Local energies for a lattice exciton on two tetrahedra that share a corner

The bonds ⟨ij⟩ are 1–2, 1–3, 1–4, 2–3, 2–4, 3–4, 4–5, 4–6, 4–7, 5–6, 5–7, 6–7. An electron hops with amplitude −t and a hole with −t′. They have energy U on the same site and V on bonded sites. Enclose the lowest eigenvalue E₀ for
  (a) t = 1; t′ = 4; U = −4; V = −1
  (b) t = 1; t′ = 2; U = −6; V = −1
  (c) t = 2; t′ = 3; U = −6; V = −2

Bounds are rounded outwards (lower ones down, upper ones up). Percentages come from the rounded numbers as printed.

(a) Let ψ depend on the particles' sites, in the order named. No off-diagonal element is positive, so by Perron–Frobenius some ground state is nonnegative and has every symmetry. Up to the site permutations (1 5 2 6 3 7) and (1 2), the amplitudes (with their weights) are ψ₁ on [1,1] (6), ψ₂ on [1,2] (12), ψ₃ on [1,4] (6), ψ₄ on [1,5] (18), ψ₅ on [4,1] (6), ψ₆ on [4,4] (1). The weight w counts the configurations that share an amplitude. H is symmetric for the squared norm Σ wψ², and ⟨H⟩ = Σ wψ(Hψ)/Σ wψ². On the amplitudes, H acts as
  (Hψ)₁ = −4ψ₁ − 10ψ₂ − 4ψ₃ − ψ₅
  (Hψ)₂ = −5ψ₁ − 6ψ₂ − 4ψ₃ − ψ₅
  (Hψ)₃ = −4ψ₁ − 8ψ₂ − 3ψ₃ − 12ψ₄ − ψ₆
  (Hψ)₄ = −4ψ₃ − 10ψ₄ − ψ₅
  (Hψ)₅ = −ψ₁ − 2ψ₂ − 3ψ₄ − 9ψ₅ − 4ψ₆
  (Hψ)₆ = −6ψ₃ − 24ψ₅ − 4ψ₆
The row sums are −19, −16, −28, −15, −19, −34, so E₀ ≥ −34 (Gershgorin).

For any positive ψ, the lowest level is a weighted average of the entry-by-entry ratios Hψ/ψ, as the overlap of ψ with that nonnegative ground state shows. So the least ratio is a lower bound (Barta), while ⟨H⟩ is an upper bound. ψ = (2, 2, 3, 2, 3, 6) gives Hψ = (−43, −37, −63, −35, −63, −114), with ratios −21.5, −18.5, −21, −17.5, −21, −19. The least gives E₀ ≥ −43/2 = −21.5, and ⟨H⟩ = (−516 − 888 − 1134 − 1260 − 1134 − 684)/(24 + 48 + 54 + 72 + 54 + 36) = −39/2 = −19.5.

ψ = (6, 5, 8, 4, 8, 15) gives Hψ = (−114, −100, −151, −80, −160, −300), with ratios −19, −20, −18.875, −20, −20, −20. The least gives E₀ ≥ −20, and ⟨H⟩ = (−4104 − 6000 − 7248 − 5760 − 7680 − 4500)/(216 + 300 + 384 + 288 + 384 + 225) ≤ −19.6393.

ψ = (29, 25, 38, 20, 43, 80) gives Hψ = (−561, −490, −750, −395, −846, −1580), with ratios of about −19.34, −19.6, −19.74, −19.75, −19.67, −19.75. The least gives E₀ ≥ −79/4 = −19.75, and ⟨H⟩ = (−97614 − 147000 − 171000 − 142200 − 218268 − 126400)/(5046 + 7500 + 8664 + 7200 + 11094 + 6400) ≤ −19.6602.

Hence −19.75 ≤ E₀ ≤ −19.6602, a gap of 0.57% of the trial energy's depth below the best unsymmetrized configuration (at −4). Numerically (uncertified) E₀ ≈ −19.6617, so the lower bound has 98% of the slack.

(b) Now
  (Hψ)₁ = −6ψ₁ − 6ψ₂ − 2ψ₃ − ψ₅
  (Hψ)₂ = −3ψ₁ − 4ψ₂ − 2ψ₃ − ψ₅
  (Hψ)₃ = −2ψ₁ − 4ψ₂ − 3ψ₃ − 6ψ₄ − ψ₆
  (Hψ)₄ = −2ψ₃ − 6ψ₄ − ψ₅
  (Hψ)₅ = −ψ₁ − 2ψ₂ − 3ψ₄ − 5ψ₅ − 2ψ₆
  (Hψ)₆ = −6ψ₃ − 12ψ₅ − 6ψ₆
The row sums are −15, −10, −16, −9, −13, −24, so E₀ ≥ −24.

ψ = (2, 2, 2, 1, 2, 4) gives Hψ = (−30, −20, −28, −12, −27, −60), with ratios −15, −10, −14, −12, −13.5, −15. The least gives E₀ ≥ −15, and ⟨H⟩ = (−360 − 480 − 336 − 216 − 324 − 240)/(24 + 48 + 24 + 18 + 24 + 16) = −978/77 ≤ −12.7012.

ψ = (7, 5, 7, 3, 8, 19) gives Hψ = (−94, −63, −92, −40, −104, −252), with ratios of about −13.43, −12.6, −13.14, −13.33, −13, −13.26. The least gives E₀ ≥ −94/7 ≥ −13.4286, and ⟨H⟩ = (−3948 − 3780 − 3864 − 2160 − 4992 − 4788)/(294 + 300 + 294 + 162 + 384 + 361) ≤ −13.1097.

ψ = (27, 18, 27, 12, 30, 73) gives Hψ = (−354, −237, −352, −156, −395, −960), with ratios of about −13.11, −13.17, −13.04, −13, −13.17, −13.15. The least gives E₀ ≥ −79/6 ≥ −13.1667, and ⟨H⟩ = (−57348 − 51192 − 57024 − 33696 − 71100 − 70080)/(4374 + 3888 + 4374 + 2592 + 5400 + 5329) ≤ −13.1155.

Hence −13.1667 ≤ E₀ ≤ −13.1155, a gap of 0.72% of the trial energy's depth below the best unsymmetrized configuration (at −6). Numerically E₀ ≈ −13.1161, so the lower bound has 99% of the slack.

(c) Now
  (Hψ)₁ = −6ψ₁ − 10ψ₂ − 3ψ₃ − 2ψ₅
  (Hψ)₂ = −5ψ₁ − 7ψ₂ − 3ψ₃ − 2ψ₅
  (Hψ)₃ = −3ψ₁ − 6ψ₂ − 6ψ₃ − 9ψ₄ − 2ψ₆
  (Hψ)₄ = −3ψ₃ − 10ψ₄ − 2ψ₅
  (Hψ)₅ = −2ψ₁ − 4ψ₂ − 6ψ₄ − 8ψ₅ − 3ψ₆
  (Hψ)₆ = −12ψ₃ − 18ψ₅ − 6ψ₆
The row sums are −21, −17, −26, −15, −23, −36, so E₀ ≥ −36.

ψ = (3, 2, 3, 2, 3, 6) gives Hψ = (−53, −44, −69, −35, −68, −126), with ratios of about −17.67, −22, −23, −17.5, −22.67, −21. The least gives E₀ ≥ −23, and ⟨H⟩ = (−954 − 1056 − 1242 − 1260 − 1224 − 756)/(54 + 48 + 54 + 72 + 54 + 36) = −1082/53 ≤ −20.4150.

ψ = (6, 5, 8, 4, 8, 16) gives Hψ = (−126, −105, −164, −80, −168, −336), with ratios −21, −21, −20.5, −20, −21, −21. The least gives E₀ ≥ −21, and ⟨H⟩ = (−4536 − 6300 − 7872 − 5760 − 8064 − 5376)/(216 + 300 + 384 + 288 + 384 + 256) = −9477/457 ≤ −20.7374.

ψ = (30, 25, 38, 18, 40, 80) gives Hψ = (−624, −519, −790, −374, −828, −1656), with ratios of about −20.8, −20.76, −20.79, −20.78, −20.7, −20.7. The least gives E₀ ≥ −104/5 = −20.8, and ⟨H⟩ = (−112320 − 155700 − 180120 − 121176 − 198720 − 132480)/(5400 + 7500 + 8664 + 5832 + 9600 + 6400) ≤ −20.7511.

Hence −20.8 ≤ E₀ ≤ −20.7511, a gap of 0.33% of the trial energy's depth below the best unsymmetrized configuration (at −6). Numerically E₀ ≈ −20.7513, so the lower bound has over 99% of the slack.